Does a sum of classical squares stay positive?

(a) On the line, with [x, p] = i, let H be the Weyl-ordered operator with the symbol h = (x² + p² − 1)² + (1/4)(xp)². Prove or refute the claim H ≥ 0, and enclose E₀, the infimum of ⟨H⟩.
(b) As in (a), with h = (4x² + p² − 1)² + (1/4)(xp)².

(a) Expanded, h = x⁴ + 9x²p²/4 + p⁴ − 2x² − 2p² + 1. Weyl ordering turns x²p² into px²p − 1/2. So H = p⁴ + (9/4)px²p − 2p² + x⁴ − 2x² − 1/8.

H is real, so take ψ real. Products are reduced by parts: ∫fψψ′ = −½∫f′ψ², ∫fψ′ψ″ = −½∫f′ψ′² and ∫fψψ″ = ∫(½f″ψ² − fψ′²).

The squares
  ‖ψ″ − x²ψ + ψ‖² = ⟨p⁴ + 2px²p − 2p² + x⁴ − 2x² − 1⟩
  (1/4)‖xψ′‖² = ⟨(1/4)px²p⟩
add up to ⟨H − 7/8⟩, so E₀ ≥ 7/8 = 0.875.

Mixing xψ′ into the squares does better:
  ‖ψ″ + x²ψ + (41/20)xψ′ + (41/40)ψ‖² = ⟨p⁴ + (881/400)px²p − (41/10)p² + x⁴ − (41/10)x² + 1519/1600⟩
  (19/400)‖xψ′ + (1/2)ψ‖² = ⟨(19/400)px²p − 19/1600⟩
  (21/10)‖ψ′ + xψ‖² = ⟨(21/10)p² + (21/10)x² − 21/10⟩
These add up to ⟨H − 83/80⟩, so E₀ ≥ 83/80 = 1.0375.

The state e^(−x²/2) has ⟨p⁴⟩ = 3/4, ⟨px²p⟩ = 3/4, ⟨p²⟩ = 1/2, ⟨x⁴⟩ = 3/4 and ⟨x²⟩ = 1/2, so E₀ ≤ 3/4 + 27/16 − 1 + 3/4 − 1 − 1/8 = 17/16 = 1.0625.

So 1.0375 ≤ E₀ ≤ 1.0625, a gap of 2.4% of |E₀|. Numerically (uncertified) E₀ ≈ 1.06109. On the same scale the lower bounds 0.8750 and 1.0375 miss it by 18% and 2.2%, and the upper by 0.13%. The claim holds here. It can fail: the symbol x²p² gives px²p − 1/2, whose infimum is −1/4.

(b) Expanded, h = 16x⁴ + 33x²p²/4 + p⁴ − 8x² − 2p² + 1. So H = p⁴ + (33/4)px²p − 2p² + 16x⁴ − 8x² − 25/8.

The squares
  ‖ψ″ − 4x²ψ + 2ψ‖² = ⟨p⁴ + 8px²p − 4p² + 16x⁴ − 16x² − 4⟩
  (1/4)‖xψ′‖² = ⟨(1/4)px²p⟩
  2‖ψ′ + 2xψ‖² = ⟨2p² + 8x² − 4⟩
add up to ⟨H − 39/8⟩, so E₀ ≥ 39/8 = 4.875.

The state e^(−x²) has ⟨p⁴⟩ = 3, ⟨px²p⟩ = 3/4, ⟨p²⟩ = 1, ⟨x⁴⟩ = 3/16 and ⟨x²⟩ = 1/4, so E₀ ≤ 3 + 99/16 − 2 + 3 − 2 − 25/8 = 81/16 = 5.0625.

So 4.8750 ≤ E₀ ≤ 5.0625, a gap of 3.7% of |E₀|. Numerically (uncertified) E₀ ≈ 5.06218. On the same scale the lower bound misses it by 3.7%, and the upper by 0.0063%. The claim holds here.